The equation of state of the Kondo lattice model on the chain

Spin-½ electrons move on an infinite one-dimensional lattice. Each site i also has a localized spin ½, labelled i′. The bonds are j–(j+1). Each site has two bonds.

  H = −Σ_bonds t T_ij + Σ_sites J_K S_i·S_i′,

with T_ij = Σ_σ (c†_iσ c_jσ + h.c.), n_i = n_i↑ + n_i↓ and S_i the spin at i. Here t = 1 and J_K = 1. Let e(n) be the ground-state energy per site at n electrons per site. What do bounds on it prove about the chemical potential, the charge gap at n = 1 and phase separation?

Bounds are rounded outwards (lower ones down, upper ones up), the lines' intercepts down and trial values Φ up. Percentages come from the printed numbers.

Lower bounds come from Anderson's argument. In a symmetry-averaged state equivalent terms have equal means, so one cell of H − μ Σ n_i has the same mean as any cluster operator h with the same total coefficient for each type of term. That mean is at least the lowest level of h over all particle numbers. The coefficients are optimized on the sites 0 1 2, and then on 0 1 2 3 4, there with T_ij and S_i·S_j allowed on further pairs, in 2 s a point. Upper bounds are from matrix-product states of bond dimension up to 56. The gap between the two is given relative to the energy that the upper bound gains over uncorrelated sites, filled at random so as to minimize just the on-site terms.

At n = 1, with sites numbered from 1 as listed, the coefficients on three sites round to
  h = −(T_12 + T_23)/2 + S_2·S_2′.
With 0, 1, 2, … electrons the lowest levels are about 0.00, −1.18, −1.510, −1.510, −1.510, −1.18, 0.00. The proved minimum gives e ≥ −1.5101 ≥ −1.511.

The table's other lower bounds, including all those on 5 sites, come from separate certificates that are not shown. Unless stated otherwise, what follows uses the better lower bound in each row. Each certificate holds at every density, as a line of slope μ below e(n).
n | lower bound, 3 sites | lower bound, 5 sites | upper bound | uncorrelated sites | gap | the better bound's line
1/5 | −0.499 | −0.490 | −0.467 | −0.150 | 7.3% | −0.035 − 2.276n
1/4 | −0.624 | −0.594 | −0.571 | −0.188 | 6.0% | −0.093 − 2.005n
1/3 | −0.832 | −0.754 | −0.729 | −0.250 | 5.2% | −0.137 − 1.853n
1/2 | −1.121 | −1.030 | −0.996 | −0.375 | 5.5% | −0.302 − 1.456n
2/3 | −1.386 | −1.239 | −1.194 | −0.500 | 6.5% | −0.522 − 1.076n
3/4 | −1.447 | −1.324 | −1.268 | −0.563 | 7.9% | −0.607 − 0.957n
4/5 | −1.473 | −1.369 | −1.303 | −0.600 | 9.4% | −0.796 − 0.717n
1 | −1.511 | −1.431 | −1.399 | −0.750 | 4.9% | −1.431
5/4 | −1.447 | −1.324 | −1.268 | −0.563 | 7.9% | −2.519 + 0.956n
Exactly, e(0) = 0 and e(2) = 0.

Since e is convex, its slopes on either side of n lie between those of any chords to a lower and a higher density. The best chords give:
  n = 1/5: μ ≥ (−0.490 − 0)/0.2 ≥ −2.45 and μ ≤ (−0.729 + 0.490)/(2/15) ≤ −1.79
  n = 1/4: μ ≥ (−0.594 − 0)/0.25 ≥ −2.38 and μ ≤ (−0.729 + 0.594)/(1/12) ≤ −1.62
  n = 1/3: μ ≥ (−0.754 + 0.467)/(2/15) ≥ −2.16 and μ ≤ (−0.996 + 0.754)/(1/6) ≤ −1.45
  n = 1/2: μ ≥ (−1.030 + 0.729)/(1/6) ≥ −1.81 and μ ≤ (−1.194 + 1.030)/(1/6) ≤ −0.98
  n = 2/3: μ ≥ (−1.239 + 0.996)/(1/6) ≥ −1.46 and μ ≤ (−1.303 + 1.239)/(2/15) ≤ −0.48
  n = 3/4: μ ≥ (−1.324 + 0.996)/0.25 ≥ −1.32 and μ ≤ (−1.399 + 1.324)/0.25 ≤ −0.30
  n = 4/5: μ ≥ (−1.369 + 0.996)/0.3 ≥ −1.25 and μ ≤ (−1.399 + 1.369)/0.2 ≤ −0.15
  n = 1: μ ≥ (−1.431 + 1.303)/0.2 ≥ −0.64 and μ ≤ (−1.268 + 1.431)/0.25 ≤ 0.66
  n = 5/4: μ ≥ (−1.324 + 1.399)/0.25 ≥ 0.30 and μ ≤ (0 + 1.324)/0.75 ≤ 1.77
The charge gap at n = 1, the jump of the slope, is at most 0.66 + 0.64 = 1.3. Chords cannot show that it is positive.

If two densities coexist, e is linear between them. That rules out these pairs, and any that enclose them:
  0 and 1/3: mixed with weights 2/5 and 3/5, they have energy at least −0.453, but e(1/5) ≤ −0.467;
  1/4 and 2/3: mixed with weights 2/5 and 3/5, they have energy at least −0.981, but e(1/2) ≤ −0.996;
  1/3 and 3/4: mixed with weights 3/5 and 2/5, they have energy at least −0.982, but e(1/2) ≤ −0.996;
  1/2 and 1: mixed with weights 1/2 and 1/2, they have energy at least −1.231, but e(3/4) ≤ −1.268;
  4/5 and 5/4: mixed with weights 5/9 and 4/9, they have energy at least −1.349, but e(1) ≤ −1.399;
  1 and 2: mixed with weights 3/4 and 1/4, they have energy at least −1.074, but e(5/4) ≤ −1.268.

At a given μ the density minimizes e − μn. A line a + sn and a trial value Φ of e − μn then require a + (s − μ)n ≤ Φ.
  At μ = −1.6 the state with n = 1/2 reaches −0.196, so n ≥ (−0.196 + 0.093)/(−2.005 + 1.6) ≥ 0.25 and n ≤ (−0.196 + 0.522)/(−1.076 + 1.6) ≤ 0.63.
  At μ = −1 the state with n = 2/3 reaches −0.527, so n ≥ (−0.527 + 0.302)/(−1.456 + 1) ≥ 0.49 and n ≤ (−0.527 + 1.431)/(0 + 1) ≤ 0.91.
  At μ = −0.3 the state with n = 1 reaches −1.099, so n ≥ (−1.099 + 0.607)/(−0.957 + 0.3) ≥ 0.74 and n ≤ (−1.099 + 1.431)/(0 + 0.3) ≤ 1.11.
  At μ = 0.3 the state with n = 1 reaches −1.699, so n ≥ (−1.699 + 1.431)/(0 − 0.3) ≥ 0.89 and n ≤ (−1.699 + 2.519)/(0.956 − 0.3) ≤ 1.25.